Bounds on the spread of a π₁ hole in methyl acrylate

Methyl acrylate, C₄H₆O₂, has the SMILES C=CC(=O)OC, whose order numbers its heavy atoms. Its heavy atoms are held planar, with these (x, y, z) in Å and their images under x → −x: C1 (0, 0.03, −2.51), C2 (0, −0.58, −1.32), C3 (0, 0.21, −0.06), O4 (0, 1.42, 0.02), O5 (0, −0.62, 1.01), C6 (0, 0.04, 2.29), H on C1 (0, 1.12, −2.57), H on C1 (0, −0.52, −3.44), H on C6 (0.89, 0.66, 2.40), H on C6 (0, −0.76, 3.03). The other hydrogens lie on the outer bisectors, with C–H = 1.09 Å. π means odd in x. Ĥ is the Coulomb Hamiltonian of 8 π electrons (38 more are frozen) in 7 orbitals: π₁² π₂² π₃² π₄² of Hartree–Fock (RHF) in cc-pVDZ, and the 3 virtual π combinations closest to the STO-3G space. Its rounded integrals define a finite-basis problem, not the continuum one. Energies are in eV, with totals counted from E(RHF) = −304.702 Eh. The Fock levels are π₁ −18.09 (39% on O5), π₂ −14.99 (26% on O4), π₃ −12.47 (49% on O5), π₄ −10.62 (47% on C2), π₅ 5.19 (37% on C1), π₆ 9.91 and π₇ 17.23 (52% on H). Percentages are uncertified weights of orbitals on atoms (all H together) and, below, of vectors in excitations i → a of the RHF determinant (only the largest are listed).

ψ is the lowest of 490 ¹A′ states (in Cs). An electron is suddenly removed from π₁. Bound the probability F(t) that the ion is left less than t above ψ, from k Lanczos steps on the normalized hole state. Their diagonal and off-diagonal elements a_k and b_k are fixed by its first 2k energy moments (ψ comes from an untimed, verified diagonalization). Bounds are rounded outwards. Widths are taken from the printed bounds; other table entries, intermediate steps and diagnostics use unrounded values.

The π₁ spin orbital has occupation 0.9954, and its hole spreads over 784 ²A″ states with mean a₁ = 18.234, against Koopmans' 18.09. The variance, b₁² = 3.473², is 17% π₃² → π₅, 14% π₁ π₃ → π₅ and 11% π₃² → π₆. By Cantelli, F(14) ≤ 3.473²/(3.473² + 4.234²) ≈ 0.403 and F(26) ≥ 7.766²/(3.473² + 7.766²) ≈ 0.833.

With a₂ = 34.150 and b₂ = 9.664, the orthonormal polynomials at t = 20 are p₁ = 1.766/3.473 = 0.5085 and p₂ = (−14.150×0.5085 − 3.473)/9.664 = −1.1039. So a line at 20 can hold at most 1/(1 + 0.5085² + 1.1039²) ≈ 0.404. It does so when the Lanczos matrix is extended to 3×3 with the diagonal element 20 − 9.664×0.5085/(−1.1039) ≈ 24.5, which gives the rounded weights 0.5787 at 16.3, 0.4037 at 20 and 0.0175 at 40.5. By the Chebyshev–Markov–Stieltjes inequalities, its weight below t, without and with that line, encloses the true one: F(20) is in [0.578, 0.983]. No gap is needed.

The chain goes on with (a, b) = (36.5, 14.8), (46.6, 17.7), …, and 32 steps take 8 ms. The table bounds F(t), and its last row the most that any cell of a fine partition of the energy axis can hold:
t | k = 1 | k = 2 | k = 4 | k = 8 | k = 16 | k = 32
14 | [0, 0.403] | [0, 0.139] | [0, 0.047] | [0, 0.037] | [0.003, 0.019] | [0.004, 0.005]
16 | [0, 0.708] | [0, 0.469] | [0, 0.328] | [0.002, 0.196] | [0.010, 0.083] | [0.026, 0.027]
17 | [0, 0.888] | [0, 0.834] | [0, 0.823] | [0.006, 0.712] | [0.016, 0.489] | [0.026, 0.057]
18 | [0, 0.996] | [0.037, 0.977] | [0.188, 0.947] | [0.352, 0.926] | [0.648, 0.901] | [0.842, 0.884]
19 | [0.046, 1] | [0.333, 0.981] | [0.517, 0.962] | [0.712, 0.934] | [0.832, 0.908] | [0.875, 0.887]
20 | [0.205, 1] | [0.578, 0.983] | [0.681, 0.971] | [0.812, 0.942] | [0.863, 0.918] | [0.880, 0.894]
22 | [0.540, 1] | [0.791, 0.986] | [0.816, 0.981] | [0.872, 0.961] | [0.886, 0.950] | [0.903, 0.936]
26 | [0.833, 1] | [0.901, 0.992] | [0.916, 0.988] | [0.929, 0.985] | [0.944, 0.979] | [0.954, 0.974]
any one line | ≤ 1 | ≤ 0.97 | ≤ 0.92 | ≤ 0.89 | ≤ 0.86 | ≤ 0.84

Diagonalization (uncertified) finds the main lines 0.022 at 14.49 (81% π₂ hole), 0.56 at 17.28 (53% π₁ hole), 0.27 at 17.42 (27% π₃ π₄ → π₅) and 0.022 at 20.63 (25% π₂ π₄ → π₅). The widest interval left, at t = 18, is 0.58 eV from the line at 17.42. By k = 32, at least 16% of the π₁ hole is provably outside its strongest line.

For each hole, the same bounds on F at a window's two ends bound the weight in it:
hole | occupation | a₁ | b₁ | k | heaviest Ritz line | window | weight in it
π₁ | 0.995 | 18.23 | 3.47 | 32 | 0.806 at 17.31 | 15 to 19 | [0.848, 0.861]
π₂ | 0.987 | 15.47 | 2.96 | 32 | 0.843 at 14.49 | 12 to 16 | [0.843, 0.844]
π₃ | 0.990 | 12.79 | 4.32 | 32 | 0.892 at 11.72 | 10 to 14 | [0.918, 0.919]
π₄ | 0.965 | 11.23 | 2.29 | 32 | 0.932 at 10.84 | 9 to 13 | [0.968, 0.969]